Weighted clusters for the SU(3) Heisenberg model on the square lattice

SU(3) spins, each with three colours, sit on the infinite square lattice. Its 2D cell has one site (A), and A(1,0) is A shifted by (1,0) cells. Each cell's two bonds are equivalent, with J = 1: A–A(1,0), A–A(0,1).
H = Σ J Pᵢⱼ counts each bond once. Pᵢⱼ swaps two sites' colours. Bound the ground-state energy per site, e.

Bounds are rounded outwards (lower ones down, upper ones up), and a tiny safety margin can shift even round values. Unless stated otherwise, gaps and percentages come from the printed numbers.

Let p be the mean of ⟨P⟩ over the bonds. Then e = 2p. The contents of Young diagrams with at most three rows show 4p ≥ −2 on a four-arm star (A, A(1,0), A(−1,0), A(0,1), A(0,−1)). Multiplying by 0.5 gives e ≥ −1.0000.

Any state bounds e from above. These repeat a unit along the given cell vectors, perhaps with commuting or disjoint gates on top, so that interval arithmetic can evaluate them on the infinite lattice.
optimized unit | repeated by | e ≤
two unentangled spins | (1,1) (1,−1) | 10⁻⁶
one 9-site cluster | (3,0) (0,3) | −0.4680
one 9-site cluster joined by three 3-site gates | (3,0) (0,3) | −0.5596

For Anderson's cluster bound, spread one cell's total coupling, 2 for p, over the matching terms in a cluster, to make an operator W. Averaged over its symmetry copies, ⟨W⟩ = e in the ground state, so e ≥ λ for its lowest eigenvalue λ. The weights can be tuned, and other terms added with weights that cancel over equivalent places, since neither changes that average. These are five of 27 clusters tried with tuned weights, each the best trade-off of bound and simplicity in its size range, except III, picked as a weaker contrast:
I, a square: A, A(1,0), A(1,1), A(0,1)
II, A with its four neighbours and two further sites: A, A(−1,0), A(1,0), A(0,1), A(0,−1), A(−1,1), A(−1,−1)
III, a bond with two of its six neighbours and four further sites: A, A(1,0), A(−1,0), A(2,0), A(−2,0), A(3,0), A(−3,0), A(4,0)
IV, A with its four neighbours and four further sites: A, A(1,0), A(−1,0), A(0,1), A(0,−1), A(1,1), A(1,−1), A(−1,1), A(−1,−1)
V, a square with six of its eight neighbours and one further site: A, A(1,0), A(1,1), A(0,1), A(−1,1), A(0,2), A(−1,2), A(−1,0), A(1,2), A(0,−1), A(2,1)

The table has certified lower bounds on e, with the number of free weights in brackets. The gap is from a row's best bound to the best trial state's energy, relative to 1.2263, that state's depth below the infinite-temperature energy 2/3.
cluster | sites | bonds | equal weights | tuned weights | added pair terms | added three-site terms | gap | seconds
I | 4 | 4 | −1.0001 | none free | none free | none free | 36% | <0.1
II | 7 | 8 | −1.0710 | −0.9496 (4) | −0.9295 (9) | −0.9036 (23) | 28% | 0.3
III | 8 | 7 | −1.5203 | −1.4622 (3) | −1.4622 (9) | −1.4621 (25) | 74% | 0.5
IV | 9 | 12 | −0.9954 | −0.9148 (1) | −0.9108 (3) | −0.8853 (9) | 27% | 0.9
V | 11 | 14 | −0.9725 | −0.8436 (6) | −0.8067 (24) | not run | 20% | 8
On V, tuned weights close 31% of the gap from −0.9725 and added pair terms 8.9%. The 7 sites of II beat the 8 of III by 0.5585.

Number the sites of V from 1 to 11. Each row's terms share its weight evenly.
for | terms | equal weight | mean in a ground state of that W | tuned weight
p | 1–2, 2–3 | 2/7 | −0.466 | 0.25
p | 1–4, 3–4 | 2/7 | −0.350 | 0.6
p | 1–8, 3–9 | 2/7 | −0.140 | 0.25
p | 1–10, 3–11 | 2/7 | −0.929 | 0.18
p | 4–5, 4–6 | 2/7 | −0.159 | 0.45
p | 5–7, 6–7 | 2/7 | −0.586 | 0.16
p | 5–8, 6–9 | 2/7 | −0.773 | 0.11
Equal weights let p be −0.929 on 1–10 but −0.140 on the equivalent 1–8. Tuning gives these two terms the weights 0.090 and 0.13, and both means become −0.422 in a mixture of the tuned W's lowest states. For the Young diagrams [4,4,3], [5,3,3], [5,4,2], [6,3,2], [7,2,2], W's lowest levels are −0.8436, −0.8384, −0.8075, −0.7986, −0.6894, and no other sector goes below the least of them. With these rounded weights, interval Cholesky factorization proves W ≥ −0.8437, so e ≥ −0.8437. The table's −0.8436 comes from a separate certificate, with the weights tuned to seven decimals.

That optimum still tells apart operators that the lattice makes equivalent. Added terms equalize the sets (a), (b) and (c) in turn, each the best of up to four tried, using 15 of the 18 further free weights.
set | added terms | mean just before its turn | weight
(a) | P on 1–6, 3–5 | 0.018 | −0.02
(a) | P on 2–8, 2–9 | −0.121 | −0.039
(a) | P on 4–10, 4–11 | 0.197 | 0.092
(a) | P on 7–8, 7–9 | −0.370 | −0.033
(b) | P on 1–3 | 0.364 | 0.033
(b) | P on 1–5, 3–6 | 0.660 | −0.004
(b) | P on 2–4 | 0.756 | 0.025
(b) | P on 2–10, 2–11 | −0.129 | −0.03
(b) | P on 4–7 | 0.682 | 0.004
(b) | P on 4–8, 4–9 | 0.361 | 0.03
(b) | P on 5–6 | −0.140 | −0.025
(b) | P on 8–10, 9–11 | 0.663 | −0.033
(c) | P on 1–7, 3–7 | 0.319 | −0.009
(c) | P on 1–9, 3–8 | 0.310 | −0.014
(c) | P on 1–11, 3–10 | 0.381 | 0.033
(c) | P on 2–5, 2–6 | 0.321 | −0.007
(c) | P on 5–9, 6–8 | 0.324 | −0.001
(c) | P on 5–10, 6–11 | 0.300 | −0.002
The seven earlier weights are now 0.263, 0.624, 0.239, 0.159, 0.497, 0.101, 0.117. With this rounding, W ≥ −0.8084, so e ≥ −0.8084, a gain of 0.0353. With unrounded weights, the three steps bring 37%, 60% and 3% of the gain. The table's −0.8067 comes from a separate certificate, with all 24 free weights tuned to seven decimals.

The best lower bound is the table's entry for V with added pair terms, whose certificate isn't printed. So −0.8067 ≤ e ≤ −0.5596, which is 0.5596 to 0.8067 below the unentangled state's 0. Diagonalizing 10 sites with periods (3,−1) (1,3) gives an uncertified −0.5935.